The curvature of the energy in N for hard-core bosons on a triangular prism

The bonds ⟨ij⟩ are 1–2, 1–3, 1–4, 2–3, 2–5, 3–6, 4–5, 4–6, 5–6. N bosons, at most one to a site, have H = Σ [V nᵢnⱼ − t(bᵢ†bⱼ + bⱼ†bᵢ)]. With E(N) the lowest eigenvalue, is G = E(N + 1) + E(N − 1) − 2E(N) positive?
  (a) N = 2; t = 1; V = −1
  (b) N = 2; t = 2; V = 1
  (c) N = 2; t = 1; V = −4

Bounds are rounded outwards (lower ones down, upper ones up). Percentages come from the rounded numbers as printed.

(a) Take N = 1. No off-diagonal element is positive, so by Perron–Frobenius some ground state is nonnegative and has every symmetry. Up to the site permutations (1 5 3 4 2 6) and (1 2)(4 5), the amplitudes (with their weights) are ψ₁ on 100000 (6). The weight w counts the configurations that share an amplitude. H is symmetric for the squared norm Σ wψ², and ⟨H⟩ = Σ wψ(Hψ)/Σ wψ². On the amplitudes, H acts as
  (Hψ)₁ = −3ψ₁
So E(1) = −3.

Take N = 2. The amplitudes (with their weights) are ψ₁ on 110000 (6), ψ₂ on 100100 (3), ψ₃ on 100010 (6). Now
  (Hψ)₁ = −3ψ₁ − 2ψ₃
  (Hψ)₂ = −ψ₂ − 4ψ₃
  (Hψ)₃ = −2ψ₁ − 2ψ₂ − 2ψ₃
For any positive ψ, the lowest level is a weighted average of the entry-by-entry ratios Hψ/ψ, as the overlap of ψ with that nonnegative ground state shows. So the least ratio is a lower bound (Barta), while ⟨H⟩ is an upper bound. ψ = (33, 36, 40) gives Hψ = (−179, −196, −218), with ratios of about −5.42, −5.44, −5.45. The least gives E(2) ≥ −5.45, and ⟨H⟩ = (−35442 − 21168 − 52320)/(6534 + 3888 + 9600) ≤ −5.4405.

Take N = 3. The amplitudes (with their weights) are ψ₁ on 111000 (2), ψ₂ on 110100 (12), ψ₃ on 110001 (6). Now
  (Hψ)₁ = −3ψ₁ − 3ψ₃
  (Hψ)₂ = −5ψ₂ − 2ψ₃
  (Hψ)₃ = −ψ₁ − 4ψ₂ − 3ψ₃
ψ = (25, 31, 35) gives Hψ = (−180, −225, −254), with ratios of about −7.2, −7.26, −7.26. The least gives E(3) ≥ −225/31 ≥ −7.2581, and ⟨H⟩ = (−9000 − 83700 − 53340)/(1250 + 11532 + 7350) ≤ −7.2541.

Hence G ≥ −7.2581 − 3 − 2·(−5.4405) = 0.6229 and G ≤ −7.2541 − 3 − 2·(−5.45) = 0.6459, a range of 3.7% of the uncertified numerical value 0.627. So G > 0, and at any chemical potential μ strictly between −2.4405 and −1.8176, E − μN is lower at N = 2 than at 1 or 3.

(b) Take N = 1. Up to the site permutations (1 5 3 4 2 6) and (1 2)(4 5), the amplitudes (with their weights) are ψ₁ on 100000 (6). Now
  (Hψ)₁ = −6ψ₁
So E(1) = −6.

Take N = 2. The amplitudes (with their weights) are ψ₁ on 110000 (6), ψ₂ on 100100 (3), ψ₃ on 100010 (6). Now
  (Hψ)₁ = −3ψ₁ − 4ψ₃
  (Hψ)₂ = ψ₂ − 8ψ₃
  (Hψ)₃ = −4ψ₁ − 4ψ₂ − 4ψ₃
ψ = (13, 16, 21) gives Hψ = (−123, −152, −200), with ratios of about −9.46, −9.5, −9.52. The least gives E(2) ≥ −200/21 ≥ −9.5239, and ⟨H⟩ = (−9594 − 7296 − 25200)/(1014 + 768 + 2646) = −7015/738 ≤ −9.5054.

Take N = 3. The amplitudes (with their weights) are ψ₁ on 111000 (2), ψ₂ on 110100 (12), ψ₃ on 110001 (6). Now
  (Hψ)₁ = 3ψ₁ − 6ψ₃
  (Hψ)₂ = −4ψ₂ − 4ψ₃
  (Hψ)₃ = −2ψ₁ − 8ψ₂ − 3ψ₃
ψ = (15, 22, 31) gives Hψ = (−141, −212, −299), with ratios of about −9.4, −9.64, −9.65. The least gives E(3) ≥ −299/31 ≥ −9.6452, and ⟨H⟩ = (−4230 − 55968 − 55614)/(450 + 5808 + 5766) = −3217/334 ≤ −9.6317.

Hence G ≥ −9.6452 − 6 − 2·(−9.5054) = 3.3656 and G ≤ −9.6317 − 6 − 2·(−9.5239) = 3.4161, a range of 1.5% of the numerical value 3.379. So G > 0, and at any chemical potential μ strictly between −3.5054 and −0.1398, E − μN is lower at N = 2 than at 1 or 3.

(c) Take N = 1. Up to the site permutations (1 5 3 4 2 6) and (1 2)(4 5), the amplitudes (with their weights) are ψ₁ on 100000 (6). Now
  (Hψ)₁ = −3ψ₁
So E(1) = −3.

Take N = 2. The amplitudes (with their weights) are ψ₁ on 110000 (6), ψ₂ on 100100 (3), ψ₃ on 100010 (6). Now
  (Hψ)₁ = −6ψ₁ − 2ψ₃
  (Hψ)₂ = −4ψ₂ − 4ψ₃
  (Hψ)₃ = −2ψ₁ − 2ψ₂ − 2ψ₃
ψ = (31, 25, 21) gives Hψ = (−228, −184, −154), with ratios of about −7.35, −7.36, −7.33. The least gives E(2) ≥ −7.36, and ⟨H⟩ = (−42408 − 13800 − 19404)/(5766 + 1875 + 2646) ≤ −7.3502.

Take N = 3. The amplitudes (with their weights) are ψ₁ on 111000 (2), ψ₂ on 110100 (12), ψ₃ on 110001 (6). Now
  (Hψ)₁ = −12ψ₁ − 3ψ₃
  (Hψ)₂ = −11ψ₂ − 2ψ₃
  (Hψ)₃ = −ψ₁ − 4ψ₂ − 6ψ₃
ψ = (3, 1, 1) gives Hψ = (−39, −13, −13), and the ratios are all equal, so E(3) = −13.

Hence G ≥ −13 − 3 − 2·(−7.3502) = −1.2996 and G ≤ −13 − 3 − 2·(−7.36) = −1.28, a range of 1.5% of the numerical value −1.299. So G < 0, and N = 2 minimizes E − μN at no chemical potential μ.